Bosons with three-body repulsion on the honeycomb lattice at filling 2

Each site of the infinite honeycomb lattice holds any number of bosons, n = b†b. A site has 3 neighbours.
H = −Σ_⟨ij⟩ K_ij + Σ u_i, with K_ij = b_i†b_j + h.c. and u = −2n(n − 1) + (20/3)n(n − 1)(n − 2).
Bound e, the lowest energy per site at mean density ⟨n⟩ = 2.

Bounds and percentage ranges are rounded outwards (lower ends down, upper ends up), and the tail's coefficients down. Gaps and other percentages come from the printed numbers.

Anderson's bound writes H as a sum of overlapping cluster Hamiltonians h, each at least its lowest level. Single bonds need no chemical potential here. Each h conserves N = Σ n, so small N can be diagonalized (levels at or near the minimum are rounded down, to certified floors). For the tail of large N, h is bounded by a sum of one-site floors, since ±K_ij ≤ n_i + n_j.
A bond has h = −K₁₂ + (1/3)(u₁ + u₂). On |2, 2⟩, |3, 1⟩, |4, 0⟩ (symmetrized) it is [−8/3, −2√3, 0; −2√3, 28/3, −2; 0, −2, 136/3]. For N = 0…4 the lowest levels are 0, −1, −2.775, −3.566, −3.6004. For whole n the floor is (20/9)n³ − (22/3)n² + (37/9)n ≥ 10n − 71/3 on each end, so h ≥ 10N − 142/3, which is at least 2.6666 from N = 5 on. So e ≥ 3/2 × (−3.6004) ≥ −5.401.

For the star of bonds around a site, let h be 0.81u − 9.93n at the centre, plus the mean of 0.19u + 0.07n − 1.5K over its 3 neighbours. For N = 0…11 the lowest levels are 0, −10.005, −23.213, −23.439, −23.764, −24.006, −24.228, −24.365, −24.3764, −22.82, −20.833, −18.411. For whole n the floor is 5.4n³ − 17.82n² + 0.99n ≥ 5n − 36.1 on the centre and (19/45)n³ − (209/150)n² + (89/180)n ≥ 5n − 14.657 on each of 3 tips, so h ≥ 5N − 80.071, which is at least −20.071 from N = 12 on. The stars add up to H with u replaced by u − 9.86n, so e ≥ 19.72 − 24.3764 ≥ −4.657.

Trial states bound e from above. The best Gutzwiller product of one-site states that was found has n = 2. On-site energy −4 and hopping 0 give e ≤ −4.000. Products of clusters of 2 sites, holding 1/3 of the bonds, give −4.165. Those of 4 sites, holding 1/2 of the bonds, give −4.248. A pair gas starts from n = 2 everywhere, with energy −4. Exciting a bond to (|3, 1⟩ + |1, 3⟩)/√2 costs Δ = 36, with matrix element τ = 2√3. Let ψ be the square root of a distribution that excites disjoint bonds with weight y² each, y = 0.092. As ψ ≥ 0 and no off-diagonal element of H is positive, other hops can be dropped, and a bond that is excited with probability w adds at most w(Δ − 2τ/y). The monomer–dimer recursion gives w ≥ 0.008122. With 3/2 bonds per site that adds at most −0.478, so e ≤ −4.478.

In the table, a cluster's bonds first have equal weights within a class, each with its share of its ends. Then each u, n and bond gets its own weight. The chemical potential is optimized for every entry. Sectors up to the listed N are certified one by one, on symmetric states, which hold the lowest level by Perron–Frobenius. A double star is a bond and every bond that touches it. Gaps from the reweighted bounds to −4.478 are relative to T = 0.917, the size of the retained hopping energy in the pair gas.
clusters | sites | N ≤ | states in the largest sector | e ≥ (equal) | e ≥ (reweighted) | gap | seconds
bonds | 2 | 24 | 13 | −5.401 | −5.401 | 101% | 0.06
stars | 4 | 12 | 102 | −4.775 | −4.657 | 20% | 0.2
double stars | 6 | 17 | 4158 | −4.713 | −4.578 | 11% | 2
hexagons | 6 | 17 | 2277 | −4.750 | −4.750 | 30% | 0.5

Once averaged over the lattice's symmetries, a state has the same ⟨n⟩, ⟨u⟩ and ⟨K⟩ throughout each class, and reweighting exploits that. The optimum of the equally weighted double stars has these uncertified averages:
part | averages | its best share of the class's u or K
α: 2 sites of degree 3 | ⟨n⟩ = 2.00, ⟨u⟩ = −3.07 | 0.91
β: 4 sites of degree 1 | ⟨n⟩ = 2.00, ⟨u⟩ = −3.56 | 0.09
1 bond α–α | ⟨K⟩ = 0.72 | 0.36
4 bonds α–β | ⟨K⟩ = 1.03 | 0.64
After reweighting, ⟨u⟩ = −3.32 on sites and ⟨K⟩ = 0.84 on bonds. Leaving the weights of n, of u or of the bonds unoptimized gives −4.624, −4.696 or −4.632. With all weights free, also making equivalent sites agree on every P(n) up to n = 5 adds nothing visible. At the reweighted optimum (−4.578) the 6-site cluster has N = 12. Thus −4.578 ≤ e ≤ −4.478, and the Gutzwiller bound is too high by 52% to 64% of T.

With the hopping scaled by s, using reweighted double stars:
s | e ≥ | Gutzwiller e ≤ | its largest |⟨b⟩|
1/4 | −4.033 | −4.000 | 0
1/2 | −4.134 | −4.000 | 0
3/4 | −4.313 | −4.000 | 0
5/4 | −4.943 | −4.004 | 0.29
3/2 | −5.418 | −4.237 | 0.71
2 | −6.711 | −5.353 | 0.97
As e is concave in s, the true hopping energy at s = 1 is at least (−4.943 + 4.478)/0.25 = −1.86 and at most (−4.478 + 4.134)/0.5 = −0.688.